Spin- and valley-polarized electrons in graphene's n = 2 Landau level at ν = 1/4 with Thomas–Fermi repulsion: bounds in the thermodynamic limit

Spin- and valley-polarized electrons are restricted to graphene's n = 2 Landau level of the infinite plane, at filling ν = 1/4. In units of the magnetic length ℓ and e²/ℓ, the potential's Fourier transform is 2πf(q)/q with f = q/(1 + q), the level's form factor is F(q) exp(−q²/4) with F = 1 − (3/4) q² + (1/16) q⁴, and a uniform background cancels the q = 0 term. Bound e, the least energy per particle of a translation-invariant state.

Bounds are rounded outwards (lower ones down, upper ones up). Gaps come from the printed numbers.

A full level has the exchange energy −X, with X = ½∫ f F² exp(−q²/2) dq ≈ 0.11334 (rounded up), and uniform Hartree–Fock has e₀ = −νX ≈ −0.0283. Fourier components b_G of the local filling add Σ b_G² U(G)/(2ν), where U is the direct minus the exchange potential. These periodic states (the crystals are triangular), averaged over translations, bound e from above. Each shows its first shells with |b_G| > 0.002, with U at the unrounded G, and r collects the other shells and the rounding.
Stripes of wave number 1.2, G ≈ 1.20, 2.40, 3.60: e₀ + 2·[2·0.225²·(−0.117) + 2·0.159²·(−0.050) + 2·0.075²·(−0.060) + r] ≤ −0.058, with r ≈ −4×10⁻⁵.
Electron crystal, G ≈ 1.35, 2.33, 2.69: e₀ + 2·[6·0.159²·(−0.101) + 6·0.064²·(−0.045) + 6·0.041²·(−0.069) + r] ≤ −0.0626, with r ≈ −3×10⁻⁵.
Two-electron bubbles, G ≈ 0.95, 1.65, 1.90: e₀ + 2·[6·0.154²·(−0.098) + 6·0.041²·(−0.054) + 6·0.009²·(−0.032) + r] ≤ −0.0617, with r ≈ −0.0022.
Three-electron bubbles, G ≈ 0.78, 1.35, 1.56: e₀ + 2·[6·0.153²·(−0.029) + 6·0.037²·(−0.101) + 6·0.005²·(−0.067) + r] ≤ −0.041, with r ≈ −0.0015.

The pair projector on relative angular momentum m has the Fourier transform 4π L_m(q²) exp(−q²/2), with Laguerre's L_m. A positive-definite interaction costs at least its Hartree energy less its self-energy, which for that projector is ν − (−1)^m per particle. Pairs with even m don't occur, so their energies can be changed freely, and the others can be lowered. So add any pair energies w_m with w_m ≤ 0 for odd m and P(q) = f F² + 2q Σ w_m L_m(q²) ≥ 0 for q ≥ 0. Then e ≥ −X − (3/4) Σ_even w_m + (5/4) Σ_odd w_m.
With w₀, …, w₄ = −0.0297, 0, −0.0193, −0.0187, 0, Σ w_m L_m(x) = −0.0677 + 0.0947 x − 0.0754 x²/2! + 0.0187 x³/3!, at x = q². An exact root count shows P ≥ 0, with local minima of 0.00022 at q ≈ 1.23 and 0.0032 at q ≈ 2.77. So e ≥ −0.11334 + (−3/4)·(−0.049) + (5/4)·(−0.0187) ≥ −0.1000.
With w₀, …, w₆ = −0.0485, 0, −0.0319, −0.0276, −0.0138, −0.0013, 0.0003, Σ w_m L_m(x) = −0.1228 + 0.2065 x − 0.206 x²/2! + 0.0898 x³/3! − 0.0158 x⁴/4! − 0.0005 x⁵/5! + 0.0003 x⁶/6!, at x = q². An exact root count shows P ≥ 0, with local minima of 0.00017 at q ≈ 1.37, 0.0023 at q ≈ 2.56 and 0.39 at q ≈ 3.73. So e ≥ −0.11334 + (−3/4)·(−0.0939) + (5/4)·(−0.0289) ≥ −0.0791.

The table gives the best such bound, with w_m to six places, as more m are used, so its rows are separate certificates that can beat the more coarsely rounded working above. It also describes the dual optimum (uncertified): the rings where P = 0, which carry all its structure factor, and its pairs per particle in each channel, which would be 1/2 without correlations.
m ≤ | e ≥ | gap | first rings, q | pairs, m = 1, 3, … | time
0 | −0.1134 | 148% | – | – | 60 ms
2 | −0.1134 | 148% | – | – | 0.1 s
4 | −0.0999 | 109% | 1.23, 2.77 | 0.32, 0 | 0.2 s
6 | −0.0788 | 47% | 1.37, 2.57, 3.94 | 4×10⁻⁶, 0, 0 | 0.3 s
8 | −0.0788 | 47% | 1.37, 2.57, 3.94 | 2×10⁻⁶, 0, 0, 3.66 | 0.4 s
12 | −0.0785 | 46% | 1.34, 2.50, 3.30 | 0.03, 0, 0, 3.12 | 0.3 s
20 | −0.0781 | 45% | 1.31, 2.31, 2.60 | 0.05, 0, 0, 2.75 | 0.5 s
32 | −0.0781 | 45% | 1.31, 2.32, 2.68 | 0.06, 0, 0, 2.70 | 1 s
So −0.0781 ≤ e ≤ −0.0626, with the lower bound from the row m ≤ 20, whose own certificate isn't printed. Gaps are shares of e₀ − (−0.0626) = 0.0343, and include the trial state's error.

Other fillings, with m ≤ 20:
ν | e ≥ | e ≤ | best state tried
1/6 | −0.0609 | −0.0566 | electron crystal
1/3 | −0.0881 | −0.0736 | two-electron bubbles
2/5 | −0.0957 | −0.0768 | two-electron bubbles
1/2 | −0.1067 | −0.0823 | stripes of wave number 1.1